The order of the low levels of BH₃⁶⁺ (line, R = 0.8 bohr)

Two electrons move in the continuum around fixed nuclei: H(1), B, H(2) and H(3) lie on a line in that order, with spacing R, where R = 0.8. In atomic units Ĥ = h₁ + h₂ + 1/r₁₂, with h = −∇²/2 − 1/r_H(1) − 5/r_B − 1/r_H(2) − 1/r_H(3). Energies omit the nuclear repulsion, 1/0.8 + 2·5/0.8 + 1/1.6 + 5/1.6 + 1/2.4 ≈ 17.917. The point group is C∞v, of whose rotations about the z axis only multiples of 45° are used to sort the states. Levels are numbered 1¹Σ⁺, 2¹Σ⁺, … in each sector. How much of their order can be proved?

Bounds are rounded outwards (lower ones down, upper ones up). Gaps come from the printed numbers.

The states of h below −1.56 are counted by the eigenvalues above 1 of its Birman–Schwinger kernel. Expanding that in 2024 Sturmians, with a bound on the rest, shows that eigenvalue number 31 is at most 0.945, so there are only 30: 10×σ + 6×π + 3×δ + φ. Gaussian orbitals |i⟩ approximate those, and 6×σ + 3×π + δ more allow for correlation. Bounds on their residuals prove h ≥ Σ eᵢ|i⟩⟨i| − 1.56(1 − P), where P projects on all 44. These are the main ones used below, with their radius about the centre of charge, their mean inverse distance from each kind of centre (which shows where they sit) and their e:

orbital | √⟨r²⟩ | ⟨1/r_H(1)⟩ | ⟨1/r_B⟩ | ⟨1/r_H(2)⟩ | ⟨1/r_H(3)⟩ | e
1σ | 0.398 | 1.25 | 5.00 | 1.26 | 0.63 | −15.633
2σ | 0.894 | 1.03 | 1.38 | 1.87 | 0.97 | −6.687
3σ | 1.16 | 1.53 | 1.48 | 0.86 | 0.60 | −5.749
1π | 0.957 | 0.94 | 1.41 | 0.99 | 0.60 | −5.578
4σ | 1.5 | 0.70 | 0.90 | 0.99 | 1.29 | −3.939
2π | 1.6 | 0.71 | 0.77 | 0.83 | 0.70 | −3.348
5σ | 1.8 | 0.74 | 0.78 | 0.97 | 0.70 | −3.332
1δ | 1.7 | 0.62 | 0.73 | 0.66 | 0.50 | −3.010
3π | 2.1 | 0.59 | 0.72 | 0.57 | 0.43 | −2.838
6σ | 2.3 | 0.75 | 0.73 | 0.46 | 0.36 | −2.790

Without repulsion a configuration has its bare energy, the sum of its e. A state with an electron outside P is only known to lie above −15.633 − 1.56 = −17.193, a ceiling on every bound from these orbitals. Bazley's projection restores part of the repulsion: by Cauchy–Schwarz, 1/r₁₂ is at least the operator that is (Q r₁₂ Q)⁻¹ on a set Q of configurations and 0 elsewhere, so that replacement lowers every level. Here Q holds all 1936 products, and the true Ĥ in the same space gives upper bounds (48 s). Each gap is relative to the level's distance below the one-electron ion at −15.628.

level | leading configuration (uncertified) | its bare energy | lower | upper | gap
1¹Σ⁺ | (1σ)² 99% | −15.633 − 15.633 = −31.266 | −28.517 | −28.276 | 1.9%
1³Σ⁺ | 1σ 2σ 97% | −15.633 − 6.687 = −22.320 | −21.176 | −21.157 | 0.34%
2¹Σ⁺ | 1σ 2σ 96% | −15.633 − 6.687 = −22.320 | −21.038 | −20.989 | 0.91%
2³Σ⁺ | 1σ 3σ 98% | −15.633 − 5.749 = −21.382 | −20.333 | −20.315 | 0.38%
3¹Σ⁺ | 1σ 3σ 95% | −15.633 − 5.749 = −21.382 | −20.146 | −20.078 | 1.5%
1³Π | 1σ 1π 98% | −15.633 − 5.578 = −21.211 | −20.034 | −20.012 | 0.50%
1¹Π | 1σ 1π 96% | −15.633 − 5.578 = −21.211 | −19.908 | −19.859 | 1.2%
3³Σ⁺ | 1σ 4σ 97% | −15.633 − 3.939 = −19.572 | −18.800 | −18.777 | 0.73%
4¹Σ⁺ | 1σ 4σ 95% | −15.633 − 3.939 = −19.572 | −18.747 | −18.707 | 1.3%
4³Σ⁺ | 1σ 5σ 95% | −15.633 − 3.332 = −18.965 | −18.279 | −18.260 | 0.72%
2³Π | 1σ 2π 97% | −15.633 − 3.348 = −18.981 | −18.266 | −18.246 | 0.76%
2¹Π | 1σ 2π 96% | −15.633 − 3.348 = −18.981 | −18.258 | −18.234 | 0.92%
5¹Σ⁺ | 1σ 5σ 94% | −15.633 − 3.332 = −18.965 | −18.250 | −18.220 | 1.2%
1³Δ | 1σ 1δ 96% | −15.633 − 3.010 = −18.643 | −17.971 | −17.951 | 0.86%
1¹Δ | 1σ 1δ 96% | −15.633 − 3.010 = −18.643 | −17.969 | −17.947 | 0.95%
3³Π | 1σ 3π 94% | −15.633 − 2.838 = −18.471 | −17.849 | −17.829 | 0.91%
5³Σ⁺ | 1σ 6σ 95% | −15.633 − 2.790 = −18.423 | −17.845 | −17.825 | 0.91%

The same calculation puts every other level at −17.810 or above, so exactly 5·1 + 3·2 + 5·3 + 4·6 = 50 states lie lower, counting each level's spin and spatial degeneracy. The proved order is 1¹Σ⁺ < 1³Σ⁺ < 2¹Σ⁺ < 2³Σ⁺ < 3¹Σ⁺ < 1³Π < 1¹Π < 3³Σ⁺ < 4¹Σ⁺ < {4³Σ⁺, 2³Π, 2¹Π, 5¹Σ⁺} < {1³Δ, 1¹Δ} < {3³Π, 5³Σ⁺}, with chains of overlapping enclosures in braces. Within braces, 4³Σ⁺ lies below 2¹Π and 5¹Σ⁺.

Separate Temple–Lehmann bounds with correlated Gaussians narrow 1¹Σ⁺ to [−28.2873103, −28.2872449], 1³Σ⁺ to [−21.16038, −21.15904], 2¹Σ⁺ to [−20.99437, −20.99367], 3¹Σ⁺ to [−20.0879, −20.0867] and 1³Π to [−20.015709, −20.014913].

Where one configuration makes up at least half of both a triplet and a singlet of the same symmetry, the best of these enclosures test Hund's rule. The means are those of the pure configuration in each spin:

configuration | levels | ⟨r₁₂⟩ | ⟨1/r₁₂⟩ | singlet − triplet | lower level
1σ 2σ | 1³Σ⁺, 2¹Σ⁺ | 0.980, 0.914 | 1.21, 1.43 | [0.16467, 0.16671] | triplet
1σ 3σ | 2³Σ⁺, 3¹Σ⁺ | 1.07, 1.05 | 1.09, 1.37 | [0.2271, 0.2463] | triplet
1σ 1π | 1³Π, 1¹Π | 0.958, 0.893 | 1.25, 1.47 | [0.106913, 0.156709] | triplet
1σ 4σ | 3³Σ⁺, 4¹Σ⁺ | 1.49, 1.48 | 0.812, 0.887 | [0.030, 0.093] | triplet
1σ 5σ | 4³Σ⁺, 5¹Σ⁺ | 1.71, 1.70 | 0.732, 0.781 | [0.010, 0.059] | triplet
1σ 2π | 2³Π, 2¹Π | 1.54, 1.53 | 0.763, 0.779 | [−0.012, 0.032] | undecided
1σ 1δ | 1³Δ, 1¹Δ | 1.60, 1.60 | 0.725, 0.732 | [−0.018, 0.024] | undecided